Ground-state energy of soft matter in 3 dimensions with the flat-topped repulsion exp(−(r/0.9)⁶)

Identical classical particles lie in 3 dimensions at mean density 1, with the pair energy v(r) = exp(−(r/0.9)⁶). They may coincide. Bound e₀, the infimum of the energy per particle e over all periodic configurations, with any cell and any number of particles in it.

Bounds are rounded outwards (lower ones down, upper ones up). Unless stated otherwise, gaps come from the printed bounds.

Poisson summation gives, for any smooth and rapidly falling radial h,
e = [ĥ(0) − h(0)]/2 + ½ Σ n (v − h)(r) + ½ Σ m ĥ(k),
where n is the mean number of partners at distance r, m ≥ 0 is the Bragg intensity at |k| > 0 (1 for each reciprocal vector of a lattice), and transforms use exp(−2πik·x). The first term is Cohn and Kumar's bound if h ≤ v and ĥ ≥ 0. Numerically v̂(0) = 2.706, and v̂ dips to −0.15 at k = 1.02, so h = v isn't allowed. The bcc crystal has its first Bragg shell at 1.122, and putting that at the dip would take (1.122/1.02)³ = 1.3 particles per site.

The best trial crystal from a wider scan, and four of its rivals, with each pair on a site costing v(0) = 1. Both v and e use the unrounded r, and e covers all shells, with the tail bounded.
crystal | per site | first three r (n) on other sites | v(r) | e, at most
fcc | 1 | 1.122 (12), 1.587 (6), 1.944 (24) | 0.0232, <10⁻¹², <10⁻¹² | 0.1393
ideal hcp | 1 | 1.122 (12), 1.587 (6), 1.833 (2) | 0.0232, <10⁻¹², <10⁻¹² | 0.1393
bcc | 1 | 1.091 (8), 1.26 (6), 1.782 (12) | 0.0418, 0.000539, <10⁻¹² | 0.1688
fcc | 2 | 1.414 (24), 2 (12), 2.449 (48) | 2.90×10⁻⁷, <10⁻¹², <10⁻¹² | 0.501
ideal hcp | 2 | 1.414 (24), 2 (12), 2.309 (4) | 2.90×10⁻⁷, <10⁻¹², <10⁻¹² | 0.501

A certificate of degree 3. With x = πr² and y = πk², the transform takes x, x², x³ times e⁻ˣ to 1.5 − y, 3.75 − 5y + y², 13.125 − 26.25y + 10.5y² − y³ times e⁻ʸ. So
h = (0.996 + 0.113x + 0.18x² − 0.0534x³) e⁻ˣ has
ĥ = (1.139625 + 0.38875y − 0.3807y² + 0.0534y³) e⁻ʸ.
Interval arithmetic proves h ≤ v and ĥ ≥ 0. It's nearly tight at r = 0 (v = 1.000, h = 0.9960), r = 1.17 (v = 0.008012, h = 0.007645) and k = 1.14 (ĥ = 0.00025). With ĥ(0) = 1.1396 it gives e₀ ≥ 0.071.

Higher degrees, verified in the same way, with the best of five widths. Gaps are relative to the upper bound. The shells (uncertified) are the first with a weight over 0.001 in the relaxed optimum, the cheapest n, m ≥ 0 that obey Poisson's formula to that degree. No configuration need have them.
degree | x/πr² | r (n) | k (m) | lower bound | gap | seconds (for that width)
3 | 1 | 0 (0.037), 1.172 (15.2) | 1.144 (14.6) | 0.0761 | 45% | 0.08
7 | 1 | 0 (0.062), 1.167 (14.4), 1.959 (36) | 1.121 (13.5), 1.881 (33.8) | 0.0931 | 33% | 0.1
15 | 1 | 0 (0.065), 1.166 (14.3), 1.912 (26.9) | 1.118 (13.4), 1.834 (25.3) | 0.0952 | 32% | 0.1
27 | 1 | 0 (0.065), 1.166 (14.3), 1.91 (26.5) | 1.118 (13.4), 1.832 (24.9) | 0.0952 | 32% | 0.2
41 | 2 | 0 (0.065), 1.166 (14.3), 1.91 (26.5) | 1.118 (13.4), 1.832 (24.9) | 0.0952 | 32% | 0.6
So 0.0952 ≤ e₀ ≤ 0.1393.

The gap, from unrounded values, shell by shell in the best trial state:
shell | n or m | share of gap
r = 1.122 | 12 | 47.7%
r = 1.587 | 6 | 26.0%
r = 1.944 | 24 | 0.2%
k = 1.091 | 8 | 2.8%
k = 1.26 | 6 | 22.0%
k = 1.782 | 12 | 0.4%
Farther shells supply 0.9%.

The last h also proves e₀ ≥ 0.5952ρ − 0.5 at every density ρ.